Exactly solvable pieces for the SU(4) Heisenberg model on the stacked triangular lattice, J = (1, 1)

SU(4) spins, each with four colours, sit on the infinite stacked triangular lattice (identical layers directly above each other). Its 3D cell has one site (A), and A(1,0,0) is A shifted by (1,0,0) cells. Each cell's four bonds form two symmetry classes:
class 1, J₁ = 1: A–A(1,0,0), A–A(0,1,0), A–A(1,−1,0) (in a layer, making sheets)
class 2, J₂ = 1: A–A(0,0,1) (between layers, making chains)
H = Σ J Pᵢⱼ counts each bond once, and Pᵢⱼ swaps two sites' colours. Bound the ground-state energy per site, e.

Decimal bounds are rounded outwards (lower ones down, upper ones up). Gaps and percentages come from the printed numbers.

Let pₖ be the mean of ⟨P⟩ over class k. The classes have 3 and 1 bonds per site, so e = 3p₁ + p₂. An operator inequality on a small piece, averaged over its symmetry copies, constrains p₁ and p₂ in any state. Minimizing e under such constraints gives a lower bound. A piece's sites are numbered as listed. The sum C of all swaps within a set equals Σ (column − row) over the boxes of its Young diagram, which has at most four rows, and subsets' diagrams combine by the Littlewood–Richardson rule. Diagrams are given by row lengths, in the order of the C terms.

Single bonds allow −1 ≤ p₁, p₂ ≤ 1, so e ≥ −4, with the optimum p = (−1, −1).

Stars.
(a) On the eight-arm star {A, A(1,0,0), A(−1,0,0), A(0,1,0), A(0,−1,0), A(0,0,1), A(0,0,−1), A(1,−1,0), A(−1,1,0)}, P₁₂+P₁₃+P₁₄+P₁₅+P₁₆+P₁₇+P₁₈+P₁₉ = C(1…9) − C(2…9) has minimum −3, at [3,3,2,1] [3,3,2] (C = −3, 0), [4,2,2,1] [4,2,2] (C = −1, 2), [4,3,1,1] [4,3,1] (C = 1, 4) and others, and next −2. Its bonds 1–2, 1–3, 1–4, 1–5, 1–8, 1–9 (class 1) and 1–6, 1–7 (class 2) give 6p₁ + 2p₂ ≥ −3, which the last optimum's −8 violates.
By (a), e = (1/2)(6p₁ + 2p₂) ≥ −3/2, now at p = (−1/2, 0).

Simplices gain nothing, as p = (−1/2, 0) still satisfies the one inequality kept for these pieces: 3p₁ ≥ −3, from equal weights on the triangle {A, A(1,0,0), A(0,1,0)}.

Complete multipartite pieces gain nothing, as p = (−1/2, 0) still satisfies both inequalities kept for these pieces: 4p₁ ≥ −4, from equal weights on the square {A, A(1,0,0), A(0,1,0), A(1,−1,0)} (opposite corners first); and 2p₁ + 2p₂ ≥ −4, from equal weights on the square {A, A(1,0,1), A(1,0,0), A(0,0,1)} (opposite corners first).

Pieces with weighted inner bonds gain nothing, as p = (−1/2, 0) still satisfies all 10 inequalities kept for these pieces, which aren't listed here.

Trial states give upper bounds.
A group of n sites, antisymmetrized in n colours, has P = −1 inside. Between groups of n and m sites with s colours in common, ⟨P⟩ = s/(nm).
Colour {A, A(1,0,0), A(0,1,0)} with 1,2,3 and {A(0,0,1)} with 4, and repeat by (1,0,1), (1,−1,−1) and (0,2,0). Then p₁ = (3 × (−1) + 6 × 0 + 3 × 1/3)/12 = −1/6 and p₂ = (2 × 0 + 2 × 1/3)/4 = 1/6, so e ≤ −1/3 < −0.3333.
Colour {A, A(1,0,0), A(0,1,0), A(−1,1,0)} with 1,2,3,4, and repeat by (1,0,1), (1,0,−1) and (1,−2,0). Then p₁ = (5 × (−1) + 7 × 1/4)/12 = −13/48 and p₂ = 1/4, so e ≤ −9/16 = −0.5625.
Random colours have e = 1, and the second state gains 25/16 on that.

Each row keeps the pieces above it, except in the last column. Gaps run from the exact fractions above to the −9/16 of the second state, relative to that gain.
pieces added | inequalities kept for these pieces (the strongest for each left side) | e ≥ | gap | e ≥ from these and single bonds
single bonds | 4 | −4.0000 | 220% | −4.0000
stars | 6 | −1.5000 | 60% | −1.5000
simplices | 1 | −1.5000 | 60% | −4.0000
complete multipartite pieces | 2 | −1.5000 | 60% | −4.0000
pieces with weighted inner bonds | 10 | −1.5000 | 60% | −4.0000
Of the inequalities kept in all rows together, 15 aren't printed above, as no bound in the table needs them.

So −1.5000 ≤ e ≤ −0.5625. With e ≤ −9/16, single bonds and the lettered inequalities force −0.834 ≤ p₁ ≤ 0.146.

With unweighted pieces alone, the bound depends on the number of colours as follows:
colours | inequalities that decide | e ≥
2 | 6p₁ + 2p₂ ≥ −1 (eight-arm star) | −1/2
3 | 6p₁ + 2p₂ ≥ −2 (eight-arm star) | −1
4 | 6p₁ + 2p₂ ≥ −3 (eight-arm star) | −3/2
5 | 6p₁ + 2p₂ ≥ −4 (eight-arm star) | −2
6 | 6p₁ + 2p₂ ≥ −5 (eight-arm star) | −5/2
8 | 6p₁ + 2p₂ ≥ −7 (eight-arm star) | −7/2